A four-state model of the dipole moment μ_z of isocyanogen, bounded by hand

Isocyanogen, CNCN, is linear, in the order C–N–C′–N′ along z. It has C–N = 1.19 Å, N–C′ = 1.31 Å and C′–N′ = 1.16 Å. Take the Coulomb Hamiltonian Ĥ of 18 electrons (8 more are frozen) in 11 orbitals: 5σ² 6σ² 7σ² 1π⁴ 8σ² 9σ² 2π⁴ of Hartree–Fock (RHF) in cc-pVDZ, and the lowest 2 of the 7 virtual combinations closest to the STO-3G space. A is the dipole moment μ_z, Σqz over all charges q, about the centre of nuclear charge (in D).

Keep only the RHF determinant Φ and the normalized parts 2π² → 3π² of ĤΦ, 2π → 3π of AΦ and 1π² → 3π² of ĤΦ. In that order, rounding defines a finite model. With rows separated by semicolons, the energy above Φ's, in 0.01 Eh, is
H = [0, 16, 0, 15; 16, 112, 17, 11; 0, 17, 56, 1; 15, 11, 1, 135],
and A = −1.515 + 0.1B, with
B = [0, 0, 79, 0; 0, 120, 96, 0; 79, 96, 60, 0; 0, 0, 0, 30].
Enclose ⟨B⟩ in the lowest eigenvector ψ of H, whose eigenvalue is E₀. Bounds are rounded outwards.

The bounds on s² and 2sΔ, and the second proof's energy U, are rounded up before they are used. Widths and the percentage come from the printed numbers.

Without its first row and column, H has Gershgorin discs that start at 112 − 17 − 11 = 84, 56 − 17 − 1 = 38 and 135 − 11 − 1 = 123. By interlacing, its second eigenvalue is at least β = 38. The discs of B give −115 ≤ B ≤ 235. A trial vector with mean energy U and variance σ² is within an angle of ψ whose sine s obeys s² ≤ σ²/(σ² + (β − U)²). If B has mean b and variance Δ² in it, splitting ψ along and across it gives b − 2sΔ − s²(b + 115) ≤ ⟨B⟩ ≤ b + 2sΔ + s²(235 − b).

Φ itself has U = b = 0, σ² = 16² + 15² = 481 and Δ² = 79² = 6241. So s² ≤ 481/(481 + 38²) ≈ 0.250, 2sΔ ≤ 79.0, and ⟨B⟩ lies in [−108, 138].

First-order perturbation theory gives (1, −16/112, 0/56, −15/135), and 20 times that rounds to v = (20, −3, 0, −2). Then v·v = 413, Hv = (−78, −38, −53, −3) and Bv = (0, −360, 1292, −60), so U = −1440/413 ≈ −3.4867, σ² = 10346/413 − U² ≈ 12.894, b = 1200/413 ≈ 2.906 and Δ² = 1802464/413 − b² ≈ 4356. So s² ≤ 12.894/(12.894 + 41.487²) ≈ 0.00744, 2sΔ ≤ 11.4, and ⟨B⟩ lies in [−10, 17].

Correcting each entry but the first by its residual over H_ii − U gives (20, −3 + 48.5/115.5, 53/59.5, −2 + 10/138.5), and 5 times that rounds to v = (100, −13, 4, −10). Then v·v = 10285, Hv = (−358, 102, −7, 11) and Bv = (316, −1176, 6892, −300), so U = −37264/10285 ≈ −3.623140, σ² = 138738/10285 − U² ≈ 0.36221, b = 77456/10285 ≈ 7.531 and Δ² = 49072496/10285 − b² ≈ 4715. So s² ≤ 0.36221/(0.36221 + 41.623²) ≈ 0.000210, 2sΔ ≤ 2.00, and ⟨B⟩ lies in [5.5, 9.6].

A second proof needs no gap. If H + λB − L is positive, its mean in ψ gives λ⟨B⟩ ≥ L − E₀ ≥ L − U, with U = −3.6231 from the last v. Each L is just under the lowest eigenvalue of H + λB, found numerically, at the best of 12 round λ of each sign. For λ = 0.005 and L = −3.5903 that matrix is [3.5903, 16, 0.395, 15; 16, 116.1903, 17.48, 11; 0.395, 17.48, 59.8903, 1; 15, 11, 1, 138.7403]. Eliminating from the last row up, exactly but shown rounded, leaves [1.96857, 14.81073, 0.28688; 14.81073, 115.31817, 17.40072; 0.28688, 17.40072, 59.88309], then [1.96719, 14.72737; 14.72737, 110.2619], and finally 1.96719 − 14.72737²/110.2619 ≈ 0.0001. All pivots are positive, so ⟨B⟩ ≥ (−3.5903 + 3.6231)/0.005 = 6.56.

For λ = −0.005 and L = −3.6667 that matrix is [3.6667, 16, −0.395, 15; 16, 115.0667, 16.52, 11; −0.395, 16.52, 59.3667, 1; 15, 11, 1, 138.5167]. Eliminating from the last row up, exactly but shown rounded, leaves [2.04235, 14.80881, −0.50329; 14.80881, 114.19316, 16.44059; −0.50329, 16.44059, 59.35948], then [2.03808, 14.9482; 14.9482, 109.63967], and finally 2.03808 − 14.9482²/109.63967 ≈ 5×10⁻⁵. All pivots are positive, so ⟨B⟩ ≤ (−3.6667 + 3.6231)/(−0.005) = 8.72.

The second proof's interval is 1.9 times narrower than the first proof's best. Together they put ⟨B⟩ in [6.56, 8.72], and this model's ⟨A⟩ in [−0.859, −0.643] D. Diagonalization (uncertified) gives E₀ = −3.6263, a second eigenvalue of 51.5 against β = 38, and ⟨B⟩ = 7.644, of whose size the width is 28%. With all ¹A₁ states of these orbitals, ⟨A⟩ would be −1.00; the bounds cover neither the truncation nor the rounding.